Enclosing the natural occupation numbers of triplet HNSe

HNSe lies in the yz plane, with z pointing from N to Se and H on the +y side. It has N–H = 1.02 Å, N–Se = 1.71 Å and ∠HNSe = 124°. Ĥ is the Coulomb Hamiltonian of 12 electrons (30 more are frozen) in 9 orbitals: 12a′² 13a′² 14a′² 15a′² 5a″² 16a′¹ 6a″¹ of Hartree–Fock (ROHF) in cc-pVDZ, and the 2 virtual combinations closest to the STO-3G space. Its rounded integrals define a finite-basis problem, not the continuum one. Energies are in mEh, with totals counted from E(ROHF) = −2454.772 Eh. The spin-averaged Fock levels are 12a′ −1157 (61% on N), 13a′ −840 (55% on Se), 14a′ −596 (46% on N), 15a′ −476 (68% on N), 5a″ −422 (83% on Se), 16a′ −176 (85% on Se), 6a″ −145 (83% on N), 17a′ 349 (55% on Se) and 18a′ 600 (53% on H). Percentages are uncertified weights of orbitals on atoms and, below, of vectors in excitations i → a of the ROHF determinant (only the largest are listed).

ψ is the lowest of 1722 ³A″ states (in Cs), and n₁ ≥ … ≥ n₉ are the eigenvalues of its spin-summed one-electron density matrix. Given sharp floors L under its energy and β under the next level, bound them from the energies E and occupations of trial states φ: configuration interaction truncated by excitation rank. Bounds are rounded outwards. Widths are taken from the printed bounds; other table entries, intermediate steps and diagnostics use unrounded values.

As an exception, sums of occupations come from their rounded bounds. The margin (±) from Weyl's inequality is rounded up.

The second ³A″ level (50% 15a′ → 16a′), rounded down, is β = 41. A verified Cholesky factorization of Ĥ − β plus a rank-one term proves that only ψ lies below it (this step needs the whole matrix, and is not timed below). A converged Temple bound gives L ≈ −74.148. By Eckart, the angle between φ and ψ has sin²θ ≤ (E − L)/(β − L). Half of any orbital's occupation is a probability, sin²α, and no measurement separates two states by more than their angle, so α moves by at most θ. By min–max this holds for each n_k.

CISDTQ lies 0.053676 above L, so θ ≤ arcsin √(0.053676/115.148) ≈ 0.02160. Its n₈ = 0.0417 has α = 0.1449, so ψ's lies between 2 sin²(0.1449 − θ) and 2 sin²(0.1449 + θ), in [0.030, 0.055]. Its n₅ = 1.9525 has α = 1.4161, so ψ's lies between 2 sin²(1.4161 − θ) and 2 sin²(1.4161 + θ), in [1.938, 1.965]. Weyl's inequality with the trace distance gives only n₈ = 0.0417 ± 0.0432, which does not even prove it positive. The last column divides by the uncertified true n₈ = 0.0418.
φ | dimension | ms to find φ | E − L | θ ≤ | true θ (uncertified) | n₅ of φ | of ψ | n₈ of φ | of ψ | width/n₈
ROHF | 1 | <0.1 | 74.1 | 0.932 | 0.38 | 2 | [0.712, 2] | 0 | [0, 1.288] | 31
CIS | 32 | 0.5 | 70.5 | 0.899 | 0.38 | 1.9973 | [0.705, 2] | 0.0031 | [0, 1.301] | 31
CISD | 250 | 5 | 4.85 | 0.207 | 0.081 | 1.9606 | [1.767, 2] | 0.0362 | [0, 0.225] | 5.4
CISDT | 824 | 94 | 3.34 | 0.172 | 0.054 | 1.9593 | [1.808, 2] | 0.0381 | [0, 0.186] | 4.4
CISDTQ | 1449 | 500 | 0.0537 | 0.0216 | 0.0041 | 1.9525 | [1.938, 1.965] | 0.0417 | [0.030, 0.055] | 0.60
CISDTQ5 | 1698 | 780 | 0.0257 | 0.0150 | 0.0027 | 1.9524 | [1.942, 1.962] | 0.0418 | [0.033, 0.051] | 0.43

With CISDTQ5's θ ≤ 0.0150:
occupation | φ's natural orbital | in φ | α | in ψ
n₁ | 47% 13a′ | 1.9980 | 1.5390 | [1.9956, 1.9995]
n₂ | 55% 12a′ | 1.9860 | 1.4870 | [1.980, 1.991]
n₃ | 87% 14a′ | 1.9676 | 1.4433 | [1.959, 1.975]
n₄ | 96% 5a″ | 1.9617 | 1.4320 | [1.953, 1.970]
n₅ | 92% 15a′ | 1.9524 | 1.4160 | [1.942, 1.962]
n₆ | 96% 6a″ | 1.0372 | 0.8040 | [1.007, 1.068]
n₇ | 95% 16a′ | 1.0327 | 0.8017 | [1.002, 1.063]
n₈ | 95% 17a′ | 0.0418 | 0.1450 | [0.033, 0.051]
n₉ | 95% 18a′ | 0.0226 | 0.1065 | [0.016, 0.030]

The weak occupations, from n₈ on, add up to [0.049, 0.081], while 12 less the others gives [0.00, 0.17]. Between 0.02 and 1.98, a common rule for choosing active orbitals, lie n₃ to n₈, and n₂ and n₉ remain undecided. Lowering L by 0.1 would widen n₈ to [0.024, 0.063], by 1 to [0.005, 0.113] and by 10 to [0, 0.351].

Varying ∠HNSe, with new orbitals, CISDTQ5 gives:
∠HNSe | E − L | β − L | θ ≤ | n₅ of φ | of ψ | n₈ of φ | of ψ
90° | 0.0126 | 125 | 0.0101 | 1.9593 (15a′) | [1.953, 1.965] | 0.0437 (17a′) | [0.038, 0.050]
120° | 0.0244 | 115 | 0.0146 | 1.9531 (15a′) | [1.943, 1.962] | 0.0419 (17a′) | [0.033, 0.051]
124° | 0.0257 | 115 | 0.0150 | 1.9524 (15a′) | [1.942, 1.962] | 0.0418 (17a′) | [0.033, 0.051]
140° | 0.0291 | 119 | 0.0157 | 1.9518 (15a′) | [1.941, 1.961] | 0.0414 (17a′) | [0.032, 0.051]
160° | 0.0280 | 126 | 0.0150 | 1.9551 (15a′) | [1.945, 1.964] | 0.0408 (17a′) | [0.032, 0.050]